Testing the correlations of five spins 1/2

Let Cᵢⱼ = 4⟨Sᵢ·Sⱼ⟩, with ħ = 1. Does any state have these values?
  (a) C₁₂ = −0.7, C₁₃ = −0.5, C₁₄ = −0.9, C₁₅ = −0.4, C₂₃ = −0.9, C₂₄ = 0.1, C₂₅ = −1.8, C₃₄ = −1.6, C₃₅ = 0, C₄₅ = −1.2
  (b) C₁₂ = 0, C₁₃ = −0.2, C₁₄ = −1.2, C₁₅ = −1, C₂₃ = −1.2, C₂₄ = −0.6, C₂₅ = 0, C₃₄ = 0, C₃₅ = −1.4, C₄₅ = 0
  (c) C₁₂ = −0.5, C₁₃ = −0.7, C₁₄ = 0, C₁₅ = −2.1, C₂₃ = −0.7, C₂₄ = 0.3, C₂₅ = −0.3, C₃₄ = −1.2, C₃₅ = −0.1, C₄₅ = −0.8

(a) Each lies in a pair's range, [−3, 1]. The total spin S of a group fixes Σ Sᵢ·Sⱼ over its pairs at [S(S+1) − Σ s(s+1)]/2, and two groups with largest spins a ≥ b have a scalar product of at least −b(a + 1). So sums of C have floors, which the tables test on each group of sites.

For three sites, the sum over all pairs is at least 4·(3/4 − 3·(3/4))/2, at S = 1/2. The sum from each site in turn to the rest, such as C₁₂ + C₁₃, is at least 4·(−1/2)·2.
sites | all pairs ≥ −3 | each site with the rest ≥ −4
1 2 3 | −2.1 | −1.2, −1.6, −1.4
1 2 4 | −1.5 | −1.6, −0.6, −0.8
1 2 5 | −2.9 | −1.1, −2.5, −2.2
1 3 4 | −3 | −1.4, −2.1, −2.5
1 3 5 | −0.9 | −0.9, −0.5, −0.4
1 4 5 | −2.5 | −1.3, −2.1, −1.6
2 3 4 | −2.4 | −0.8, −2.5, −1.5
2 3 5 | −2.7 | −2.7, −0.9, −1.8
2 4 5 | −2.9 | −1.7, −1.1, −3
3 4 5 | −2.8 | −1.6, −2.8, −1.2

For four sites, the sum over all pairs is at least 4·(0 − 4·(3/4))/2, at S = 0. The sum from each site in turn to the rest, such as C₁₂ + C₁₃ + C₁₄, is at least 4·(−1/2)·(5/2). The three ways of splitting them into two pairs give sums such as C₁₃ + C₁₄ + C₂₃ + C₂₄, of at least 4·(−1)·2.
sites | all pairs ≥ −6 | each site with the rest ≥ −5 | two against two ≥ −8
1 2 3 4 | −4.5 | −2.1, −1.5, −3, −2.4 | −2.2, −4.1, −2.7
1 2 3 5 | −4.3 | −1.6, −3.4, −1.4, −2.2 | −3.6, −2, −3
1 2 4 5 | −4.9 | −2, −2.4, −2, −3.4 | −3, −2.2, −4.6
1 3 4 5 | −4.6 | −1.8, −2.1, −3.7, −1.6 | −2.9, −3.7, −2.6
2 3 4 5 | −5.4 | −2.6, −2.5, −2.7, −3 | −3.3, −5.5, −2

For five sites, the sum over all pairs is at least 4·(3/4 − 5·(3/4))/2, at S = 1/2. The sum from each site in turn to the rest, such as C₁₂ + C₁₃ + C₁₄ + C₁₅, is at least 4·(−1/2)·3.
sites | all pairs ≥ −6 | each site with the rest ≥ −6
1 2 3 4 5 | −7.9 | −2.5, −3.3, −3, −3.6, −3.4

So no state has them: C₁₂ + C₁₃ + C₁₄ + C₁₅ + C₂₃ + C₂₄ + C₂₅ + C₃₄ + C₃₅ + C₄₅ = −0.7 − 0.5 − 0.9 − 0.4 − 0.9 + 0.1 − 1.8 − 1.6 − 1.2 = −7.9 is 32% beyond its floor.

(b) Each lies in a pair's range, [−3, 1].

sites | all pairs ≥ −3 | each site with the rest ≥ −4
1 2 3 | −1.4 | −0.2, −1.2, −1.4
1 2 4 | −1.8 | −1.2, −0.6, −1.8
1 2 5 | −1 | −1, 0, −1
1 3 4 | −1.4 | −1.4, −0.2, −1.2
1 3 5 | −2.6 | −1.2, −1.6, −2.4
1 4 5 | −2.2 | −2.2, −1.2, −1
2 3 4 | −1.8 | −1.8, −1.2, −0.6
2 3 5 | −2.6 | −1.2, −2.6, −1.4
2 4 5 | −0.6 | −0.6, −0.6, 0
3 4 5 | −1.4 | −1.4, 0, −1.4

sites | all pairs ≥ −6 | each site with the rest ≥ −5 | two against two ≥ −8
1 2 3 4 | −3.2 | −1.4, −1.8, −1.4, −1.8 | −3.2, −2.4, −0.8
1 2 3 5 | −3.8 | −1.2, −1.2, −2.8, −2.4 | −2.4, −3.6, −1.6
1 2 4 5 | −2.8 | −2.2, −0.6, −1.8, −1 | −2.8, −1.6, −1.2
1 3 4 5 | −3.8 | −2.4, −1.6, −1.2, −2.4 | −3.6, −1.2, −2.8
2 3 4 5 | −3.2 | −1.8, −2.6, −0.6, −1.4 | −2, −1.2, −3.2

sites | all pairs ≥ −6 | each site with the rest ≥ −6
1 2 3 4 5 | −5.6 | −2.4, −1.8, −2.8, −1.8, −2.4

All pass, which alone proves nothing. They belong to the mixture of 40% (1,5)(2,3)↑₄, 40% (1,4)(3,5)↑₂ and 20% (2,4)↑₁↓₃↑₅, where (i,j) is a singlet and an arrow a fully polarized spin.

(c) Each lies in a pair's range, [−3, 1].

sites | all pairs ≥ −3 | each site with the rest ≥ −4
1 2 3 | −1.9 | −1.2, −1.2, −1.4
1 2 4 | −0.2 | −0.5, −0.2, 0.3
1 2 5 | −2.9 | −2.6, −0.8, −2.4
1 3 4 | −1.9 | −0.7, −1.9, −1.2
1 3 5 | −2.9 | −2.8, −0.8, −2.2
1 4 5 | −2.9 | −2.1, −0.8, −2.9
2 3 4 | −1.6 | −0.4, −1.9, −0.9
2 3 5 | −1.1 | −1, −0.8, −0.4
2 4 5 | −0.8 | 0, −0.5, −1.1
3 4 5 | −2.1 | −1.3, −2, −0.9

sites | all pairs ≥ −6 | each site with the rest ≥ −5 | two against two ≥ −8
1 2 3 4 | −2.8 | −1.2, −0.9, −2.6, −0.9 | −1.1, −2.4, −2.1
1 2 3 5 | −4.4 | −3.3, −1.5, −1.5, −2.5 | −3.8, −3.4, −1.6
1 2 4 5 | −3.4 | −2.6, −0.5, −0.5, −3.2 | −2.1, −3.1, −1.6
1 3 4 5 | −4.9 | −2.8, −2, −2, −3 | −3.4, −4.8, −1.6
2 3 4 5 | −2.8 | −0.7, −2, −1.7, −1.2 | −1.3, −3, −1.3

sites | all pairs ≥ −6 | each site with the rest ≥ −6
1 2 3 4 5 | −6.1 | −3.3, −1.2, −2.7, −1.7, −3.3

So no state has them: C₁₂ + C₁₃ + C₁₄ + C₁₅ + C₂₃ + C₂₄ + C₂₅ + C₃₄ + C₃₅ + C₄₅ = −0.5 − 0.7 − 2.1 − 0.7 + 0.3 − 0.3 − 1.2 − 0.1 − 0.8 = −6.1 is 1.7% beyond its floor.